Is there a bond in the 7iφg state of an electron and the charges 1.2 and 1.2?

An electron in ℝ³ has H = −½Δ − 1.2/r_A − 1.2/r_B in atomic units, with A and B fixed R apart. In ξ = (r_A+r_B)/R and η = (r_B−r_A)/R, the level that becomes 7i in the united atom, 7iφg, has axial angular momentum m = 3, no node in ξ and 3 nodes in η. With its energy E(R), does W = E + 1.44/R have a well, or dip under its limit at infinite R?

Bounds are rounded outwards (lower ones down, upper ones up), with distances after "good to" rounded up. The percentage and the limit on t come from the printed numbers, and are rounded down.

At large R, 7iφg becomes the antisymmetric pair of n = 5 parabolic states with n₁ = 0, n₂ = 1, at −18/625. There W ≈ −0.02880 + 6/(25R) − 15/(2R²) + 375/(2R³) (uncertified), which repels at long range through the charges 1.2 and 0.2 of the fragments.

With E = −2p²/R², 2r_Ar_B(H−E) is the sum of X = −∂(ξ²−1)∂ + 9/(ξ²−1) + p²(ξ²−1) − 2.4Rξ on ξ > 1 and Y = −∂(1−η²)∂ + 9/(1−η²) + p²(1−η²) on |η| < 1. X's lowest eigenvalue α and Y's fourth β grow with p and cancel at the level, so 7iφg lies above a trial energy exactly when α + β > 0 there. On Laguerre and Legendre series, X and Y are diagonal plus a sum of squares. Dropping the squares beyond a cut gives exact floors under α and β, and zeroing the coefficients beyond it gives ceilings. At R = 77, cuts at N Laguerre and L Legendre terms of the right parity give:
N | L | W ≥ | W ≤ | above −18/625?
2 | 3 | −0.03627 | −0.02477 | undecided
2 | 4 | −0.03328 | −0.02630 | undecided
2 | 5 | −0.02776 | −0.02663 | yes
3 | 6 | −0.02673 | −0.02670 | yes

By the virial theorem the product RE falls as R grows, with slope −⟨−½Δ⟩. So a floor under E at R keeps W ≥ −18/625 inwards as far as (RE + 1.44)/(−18/625). From R = 100:
E(100) ≥ −0.0415, so RW ≥ 100×(−0.0415) + 1.44 = −2.71, good to 94.1.
E(94.1) ≥ −0.0423, so RW ≥ 94.1×(−0.0423) + 1.44 = −2.54043, good to 88.3.
E(88.3) ≥ −0.0432, so RW ≥ 88.3×(−0.0432) + 1.44 = −2.37456, good to 82.5.
E(82.5) ≥ −0.0443, so RW ≥ 82.5×(−0.0443) + 1.44 = −2.21475, good to 77.
E(77) ≥ −0.0455, so RW ≥ 77×(−0.0455) + 1.44 = −2.0635, good to 71.7.
E(71.7) ≥ −0.0467, so RW ≥ 71.7×(−0.0467) + 1.44 = −1.90839, good to 66.3.
E(66.3) ≥ −0.0481, so RW ≥ 66.3×(−0.0481) + 1.44 = −1.74903, good to 60.8.
E(60.8) ≥ −0.0498, so RW ≥ 60.8×(−0.0498) + 1.44 = −1.58784, good to 55.2.
E(55.2) ≥ −0.0516, so RW ≥ 55.2×(−0.0516) + 1.44 = −1.40832, good to 48.9.
E(48.9) ≥ −0.0538, so RW ≥ 48.9×(−0.0538) + 1.44 = −1.19082, good to 41.4.
E(41.4) ≥ −0.0564, so RW ≥ 41.4×(−0.0564) + 1.44 = −0.89496, good to 32.
E(32) ≥ −0.0591, so RW ≥ 32×(−0.0591) + 1.44 = −0.4512, good to 16.
E(16) ≥ −0.0603, so RW ≥ 16×(−0.0603) + 1.44 = 0.4752, which isn't negative.
These 13 steps (60 ms) prove W ≥ −18/625 for all R ≤ 100. They exclude neither a well above −18/625 nor one beyond 100. The 0.24/R alone would allow steps of 0.24/(18/625) ≈ 8.33; the first is 5.9, and the shortest but the last 5.3.

At R = 77, E ≤ −0.045406 lies at least 0.0166 under −18/625, which is at least 88.7% of the repulsion 1.44/77. Multiplying both charges by t and dividing R by t multiplies E by t² and the repulsion by t³, so 7iφg would dip under its limit for t < 0.887.